Quantum bond vibrations in a C₁₆H₁₂ skeleton with one four-membered ring, one five-membered ring and one seven-membered ring

In a Su–Schrieffer–Heeger model without Coulomb terms, 16 π electrons in all, each of spin ½, move on 16 carbon atoms, bonded along 1–2–3–4–5–6–7–8–9–10–11–12–13–14–5, 9–13, 10–16–15–11. The one-electron matrix h has −t on each of the 18 bonds, and each t is the coordinate of its own untruncated oscillator, with the potential (t − 1)²/κ and the quantum ω. In units of an unstrained bond's hopping, κ = 1 and ω = 0.1. Enclose the ground energy E, counted from the free oscillators' zero-point energy.

Bounds are rounded outwards (lower ones down, upper ones up), and both terms of a bond's energy are rounded so as to lower it. The tables' gaps come from the printed numbers.

At t = 1, det(x + h) = x¹⁶ − 18x¹⁴ + 126x¹² − 2x¹¹ − 437x¹⁰ + 14x⁹ + 791x⁸ − 24x⁷ − 723x⁶ − 2x⁵ + 301x⁴ + 16x³ − 46x² − 4x + 1. The occupied Hückel levels are −2.511, −2.056, −1.653, −1.416, −1.336, −0.800, −0.532, −0.116, which before rounding give −20.839. A Lewis structure that doubles 1–2, 3–4, 5–14, 6–7, 8–9, 10–16, 11–15, 12–13, at t = 2, gives E ≤ −8·3 = −24.

At any geometry the electrons' energy is at least −tr|X|, with X = h − μ, and tr|X| ≤ tr(A + XA⁻¹X)/2 for every matrix A > 0. That is quadratic in the t's, so H lies above a set of softened harmonic oscillators. For μ = 0 and a diagonal A, each atom adds −A/2. A bond gains −ct², with c the mean of 1/A on its two atoms, and its ground energy is −c/(1 − κc) + (ω/2)(√(1 − κc) − 1).
A = 2.5, as in McClelland's bound, gives E ≥ −16·1.25 − 18(0.6667 + 0.0113) = −32.204. Better, take A = 1.9 on the one atom with one bond, 2.4 on the ten atoms with two bonds and 2.8 on the five atoms with three bonds:
one bond of type 1–2: c = 215/456, 1 − κc = 241/456, energy −0.8922 − 0.0137
five bonds of type 2–2: c = 5/12, 1 − κc = 7/12, energy −0.7143 − 0.0119
nine bonds of type 2–3: c = 65/168, 1 − κc = 103/168, energy −0.6311 − 0.0109
three bonds of type 3–3: c = 5/14, 1 − κc = 9/14, energy −0.5556 − 0.01
So E ≥ −(1·1.9 + 10·2.4 + 5·2.8)/2 − 1·0.9059 − 5·0.7262 − 9·0.642 − 3·0.5656 = −31.9617.

From above, relaxing the bonds to t = 1 + κp, with p the bond order, moves the levels to −3.83, −3.20, −2.67, −2.32, −2.10, −1.38, −1.17, −0.52, at an elastic cost of 6.872. From the unrounded levels, that determinant gives E ≤ −27.520, and mixing in states with one phonon and one electron–hole pair gives E ≤ −27.596 (40 ms). The unrounded levels' HOMO–LUMO gap goes from 0.350 to 1.163. The tables give upper minus lower bound relative to the upper bound's gain over Hückel, here 6.757. The choice A = |X|, with μ at the Fermi level, makes the inequality exact at one geometry. At the relaxed one its diagonal is 1.80, 2.28, 2.12, 2.13, 2.42, 2.01, 2.17, 2.04, 2.41, 2.17, 2.30, 2.09, 2.40, 2.00, 1.99, 2.04. The first two rows are worked above, and the last bound is a separate certificate with a full matrix A.
A | E ≥ | gap
a number | −32.204 | 68%
by number of bonds | −31.9617 | 65%
|X| with every t ≈ 1.57 | no bound: the oscillators are unstable | undefined
|X| at the relaxed geometry | no bound: the oscillators are unstable | undefined
optimized (0.3 s) | −27.914 | 4.7%

The optimized A leaves frequencies of 0.12 to 0.81 times ω. Against the determinant it loses 0.394, 5.4% of that in the potential's minimum and 94.6% in zero-point energy, while the phonon admixture gains 0.076. Uncertified:
bonds | Hückel p | relaxed t | mean t in the lower bound
1–2 | 0.87 | 1.93 | 1.92
2–3 | 0.49 | 1.36 | 1.37
3–4 | 0.78 | 1.87 | 1.85
4–5 | 0.47 | 1.37 | 1.39
5–6 | 0.61 | 1.71 | 1.63
5–14 | 0.53 | 1.48 | 1.53
6–7 | 0.61 | 1.53 | 1.58
7–8 | 0.70 | 1.77 | 1.71
8–9 | 0.52 | 1.47 | 1.50
9–10 | 0.63 | 1.73 | 1.66
9–13 | 0.42 | 1.34 | 1.37
10–11 | 0.44 | 1.43 | 1.40
10–16 | 0.35 | 1.23 | 1.30
11–12 | 0.74 | 1.80 | 1.76
11–15 | 0.31 | 1.20 | 1.25
12–13 | 0.49 | 1.45 | 1.47
13–14 | 0.67 | 1.74 | 1.68
15–16 | 0.80 | 1.91 | 1.84

one change | range of relaxed t | E ≥, relaxed A | E ≥, optimized A | E ≤ | gap
ω = 0.03 | as above | unstable | −27.648 | −27.544 | 1.6%
ω = 0.3 | as above | unstable | −28.618 | −27.725 | 13%
ω = 0.5 | as above | unstable | −29.265 | −27.835 | 20%
ω = 1 | as above | unstable | −30.730 | −28.056 | 37%
κ = 0.1 | 1.03 to 1.09 | −21.551 | −21.550 | −21.501 | 7.4%
κ = 0.2 | 1.05 to 1.18 | −22.259 | −22.256 | −22.166 | 6.8%
κ = 0.3 | 1.08 to 1.27 | −22.966 | −22.961 | −22.834 | 6.4%
κ = 1.2 | 1.24 to 2.13 | unstable | −29.347 | −28.984 | 4.5%
κ = 1.5 | 1.30 to 2.43 | unstable | −31.517 | −31.096 | 4.1%